Hydrogen at the focus of a hard half spheroid

Let r₁ and r₂ be the distances from z = −1 and z = 1 on the axis. An electron is kept to r₁ + r₂ < 4 and z > 0, with ψ = 0 on the boundary and H = −½∇² − 1/r₂, in atomic units. Enclose E, the lowest level with L_z = 1, in the 3D continuum.

Bounds are rounded outwards (lower ones down, upper ones up), as are the least and greatest ratios before they are added. Gaps come from the printed numbers.

Removing the wall gives E ≥ −1/8. The ball of radius 1 about the nucleus fits inside, so a local-energy bound in it gives E ≤ 8.224. The ball of radius 2 contains the cavity, so a local-energy bound in it gives E ≥ 1.5760.

With ξ, η = (r₁ ± r₂)/2 and ψ = (x + iy) f(ξ)g(η), 2r₁r₂(H − ε)ψ/ψ = α(ξ) + β(η), where
  αf = (1 − ξ²)f″ − 4ξf′ − (2εξ² + 2ξ)f,
  βg = (η² − 1)g″ + 4ηg′ + (2εη² − 2η)g.
For positive f and g that vanish at the wall, min α + min β ≥ 0 proves E ≥ ε, and max α + max β ≤ 0 proves E ≤ ε, since (H − ε)ψ/ψ then has one sign (Barta). Put ξ = 1 + t in f and η = 1 − t in g, with derivatives in t from now on. When a quotient's numerator and denominator are expanded in t^j(1 − t)^(n − j), it is a weighted mean of the ratios of their coefficients.

At ε = 3.6:
  αf = −(2t + t²)f″ − (4 + 4t)f′ − (9.2 + 16.4t + 7.2t²)f, and a finite α needs f″(1) = −(8/3)f′(1),
  f = (1 − t)(50 + 3t − 36t² + 5t³ + 7t⁴ − 2t⁵) = 50 − 47t − 39t² + 41t³ + 2t⁴ − 9t⁵ + 2t⁶,
  α = (−272 − 3.6t + 172t² − 45.2t³ + 28.8t⁴ − 24.4t⁵ − 17.6t⁶ + 14.4t⁷)/(50 + 3t − 36t² + 5t³ + 7t⁴ − 2t⁵),
  with ratios −272/50 ≈ −5.440, −1907.6/353 ≈ −5.404, −5561.6/1032 ≈ −5.389, −8759.2/1620 ≈ −5.407, −8024/1477 ≈ −5.433, −4255.2/784 ≈ −5.428, −1226.4/225 ≈ −5.451, −147.6/27 ≈ −5.467.
  βg = −(2t − t²)g″ − (4 − 4t)g′ + (5.2 − 12.4t + 7.2t²)g, and a finite β needs g″(1) = 0,
  g = (1 − t)(6 + 5t − t² − t³) = 6 − t − 6t² + t⁴,
  β = (35.2 + 23.6t − 12t² + 15.2t³ + 5.2t⁴ − 7.2t⁵)/(6 + 5t − t² − t³),
  with ratios 35.2/6 ≈ 5.867, 199.6/35 ≈ 5.703, 434.4/79 ≈ 5.499, 472.8/86 ≈ 5.498, 270/45 ≈ 6.000, 60/9 ≈ 6.667.
Since −5.47 + 5.49 > 0, E ≥ 3.6.

At ε = 3.8:
  αf = −(2t + t²)f″ − (4 + 4t)f′ − (9.6 + 17.2t + 7.6t²)f,
  f = (1 − t)(21 + 5t − 21t² + 7t³) = 21 − 16t − 26t² + 28t³ − 7t⁴,
  α = (−137.6 + 30.8t − 16t² + 60t³ + 39.2t⁴ − 53.2t⁵)/(21 + 5t − 21t² + 7t³),
  with ratios −137.6/21 ≈ −6.552, −657.2/110 ≈ −5.975, −1268.8/209 ≈ −6.071, −1179.2/184 ≈ −6.409, −453.6/76 ≈ −5.968, −76.8/12 ≈ −6.400.
  βg = −(2t − t²)g″ − (4 − 4t)g′ + (5.6 − 13.2t + 7.6t²)g,
  g = (1 − t)(17 + 16t − 2t² − 8t³ + 3t⁴) = 17 − t − 18t² − 6t³ + 11t⁴ − 3t⁵,
  β = (99.2 + 81.2t + 86.8t² − 264.8t³ + 227.2t⁴ − 100.4t⁵ + 22.8t⁶)/(17 + 16t − 2t² − 8t³ + 3t⁴),
  with ratios 99.2/17 ≈ 5.835, 676.4/118 ≈ 5.732, 1980.8/333 ≈ 5.948, 2878.4/484 ≈ 5.947, 2253.6/382 ≈ 5.899, 908/156 ≈ 5.821, 152/26 ≈ 5.846.
Since −5.96 + 5.95 < 0, E ≤ 3.8.

Polynomials fitted to flatten α and β do better, and are checked exactly. Numerical solutions guide the fits and each ε. The ranges are taken at ε ≈ E, and gaps are relative to the rise 3.82 above the free level. Degree 2 gave no enclosure.
degree | range of α | range of β | lower | upper | relative gap | seconds
3 | 3.8 | 0.32 | 3.1 | 5.1 | 0.52 | 0.2
4 | 0.14 | 0.32 | 3.61 | 3.79 | 0.047 | 0.1
6 | 9.6e-4 | 0.0028 | 3.6977 | 3.6990 | 3.4e-4 | 0.09
8 | 1.5e-5 | 2.9e-4 | 3.698261 | 3.698362 | 2.6e-5 | 0.1
11 | 2.2e-8 | 2.3e-6 | 3.69831021 | 3.69831099 | 2.0e-7 | 0.1
15 | 5.2e-13 | 3.5e-9 | 3.6983105951 | 3.6983105963 | 3.1e-10 | 0.2
α and β approach the separation constants −5.795 and 5.795 (uncertified).

Scaling the wall and both foci together:
focus's z | lower | upper
0.7 | 8.31792 | 8.31793
0.9 | 4.72196 | 4.72197
1 | 3.69831 | 3.69832
1.4 | 1.62528 | 1.62529